The best order of 6 unequal ions in a linear harmonic trap

6 classical particles move on the x axis: 1 of kind A (charge q = 1, trap energy 0.5x²), 2 of kind B (charge q = 2, trap energy 0.5x²), 2 of kind C (charge q = 3, trap energy 0.5x²) and 1 of kind D (charge q = 4, trap energy 0.5x²). A pair at distance r adds qq′/r. Find the order in the ground state, and enclose its energy E₀.

Bounds, including the cost of other orders, are rounded outwards (lower ones down, upper ones up), and the closest rival's energy down and its slack up. Percentages come from the printed bounds.

Clusters first. Write each trap energy as kx²/2. The k total 6, so Lagrange's identity bounds the trap energy below by Σ_pairs kk′r²/12, and each pair can be minimized alone.
pair | number | energy | best r | minimum
AB | 2 | (1/12)r² + 2/r | 2.289 | 1.3104
AC | 2 | (1/12)r² + 3/r | 2.621 | 1.7171
AD | 1 | (1/12)r² + 4/r | 2.884 | 2.0801
BB | 1 | (1/12)r² + 4/r | 2.884 | 2.0801
BC | 4 | (1/12)r² + 6/r | 3.302 | 2.7257
BD | 2 | (1/12)r² + 8/r | 3.634 | 3.3019
CC | 1 | (1/12)r² + 9/r | 3.78 | 3.5717
CD | 2 | (1/12)r² + 12/r | 4.16 | 4.3267
So E₀ ≥ 39.94. The sum of a triple's three such pair energies has the minimum (certified as below) BAB 4.953 (×1), BAC 5.980 (×4), BAD 6.900 (×2), CAC 7.193 (×1), CAD 8.282 (×2), BBC 8.258 (×2), BBD 9.413 (×1), CBC 9.722 (×2), CBD 11.031 (×4), CCD 13.470 (×1). Each pair lies in 4 triples, and dividing the total by 4 gives E₀ ≥ 42.34. The 15 clusters of 4, divided by 6, give 45.07. The 6 clusters of 5, divided by 4, give 47.20.

In a fixed order each pair energy is convex in x′ − x, so it lies above its tangent at trial positions, a constant force qq′/r². The particles then decouple. With G the net force on one from the others, minimizing kx²/2 − Gx gives E ≥ E_trial − Σ (kx − G)²/(2k) for that whole order. Take CCABBD at −3.61, −1.72, −0.5, 0.46, 1.7, 3.68. For each later particle, a row gives the distance, the pair energy and the force on that particle.
C₁ | 1.89, 4.7619, 2.51953 | 3.11, 0.96463, 0.31017 | 4.07, 1.4742, 0.36221 | 5.31, 1.12994, 0.2128 | 7.29, 1.64609, 0.2258
C₂ | 1.22, 2.45902, 2.01559 | 2.18, 2.75229, 1.26252 | 3.42, 1.75439, 0.51298 | 5.4, 2.22222, 0.41152
A₃ | 0.96, 2.08333, 2.17014 | 2.2, 0.90909, 0.41322 | 4.18, 0.95694, 0.22893
B₄ | 1.24, 3.22581, 2.60146 | 3.22, 2.48447, 0.77158
B₅ | 1.98, 4.0404, 2.04061
particle | G | kx | slack
C₁ | −3.63051 | −3.61 | 0.00021
C₂ | −1.68308 | −1.72 | 0.00068
A₃ | −0.48653 | −0.5 | 9.1×10⁻⁵
B₄ | 0.42183 | 0.46 | 0.00073
B₅ | 1.69985 | 1.7 | 1.1×10⁻⁸
D₆ | 3.67844 | 3.68 | 1.2×10⁻⁶
The rows' pair energies sum to 9.97676 + 9.18792 + 3.94936 + 5.71028 + 4.0404, and the trap adds 16.44225. The minimum for CCABBD is therefore in [49.3052, 49.3070].

trial for CCABBD | lower | upper | gap/E₀
equal spacing 1.5 from −3.75, matched to the equilibrium | 35 | 52 | 34%
equilibrium rounded to 0.1 | 49.14 | 49.32 | 0.37%
equilibrium rounded to 0.01 | 49.3052 | 49.3070 | 0.0037%
equilibrium rounded to 0.001 | 49.306786 | 49.306822 | 7.3×10⁻⁵%
Measured from the final upper bound, the cluster bounds leave 19%, 14%, 8.6% and 4.3%.

The closest rival, CCBABD, taken at −3.68, −1.8, −0.35, 0.59, 1.62, 3.61, has the unbalanced forces −0.0114, 0.0445, −0.0595, 0.0394, 0.0023, −0.0053, so it can't go below its energy less its slack, 49.3548 − 0.0037 = 49.3511. Certifying all 90 orders (up to reflection) at their equilibria, in interval arithmetic, took 0.08 s. The table has the lowest 14 and the highest two.
rank | order | spacings | E, at least
1 | CCABBD | 1.90, 1.22, 0.96, 1.24, 1.98 | 49.306818
2 | CCBABD | 1.88, 1.44, 0.95, 1.03, 1.99 | 49.3546
3 | CBBACD | 1.71, 1.23, 0.96, 1.21, 2.17 | 49.3826
4 | CBABCD | 1.72, 1.02, 0.94, 1.44, 2.16 | 49.491
5 | CBCABD | 1.71, 1.40, 1.11, 1.04, 1.99 | 49.835
6 | CBACBD | 1.72, 1.03, 1.10, 1.42, 1.98 | 49.894
7 | CCBBAD | 1.88, 1.44, 1.18, 0.95, 1.78 | 49.988
8 | CABBCD | 1.52, 0.94, 1.17, 1.44, 2.15 | 50.185
9 | CBBCAD | 1.70, 1.23, 1.36, 1.10, 1.80 | 50.45
10 | CACBBD | 1.53, 1.08, 1.36, 1.24, 1.97 | 50.50
11 | CBCBAD | 1.70, 1.40, 1.36, 0.95, 1.78 | 50.51
12 | CABCBD | 1.52, 0.93, 1.35, 1.41, 1.97 | 50.63
13 | CBBADC | 1.71, 1.23, 0.97, 1.38, 2.04 | 50.66
14 | BCBACD | 1.54, 1.44, 0.96, 1.22, 2.17 | 50.80
89 | ABDCCB | 0.92, 1.45, 1.71, 1.60, 1.49 | 57.94
90 | ABCDCB | 0.93, 1.31, 1.70, 1.75, 1.49 | 58.08
The first equilibrium's energy is at most 49.306819. So 49.306818 ≤ E₀ ≤ 49.306819, and the ground state is CCABBD. Any inequivalent order costs at least 0.047 more, about 0.095% of E₀.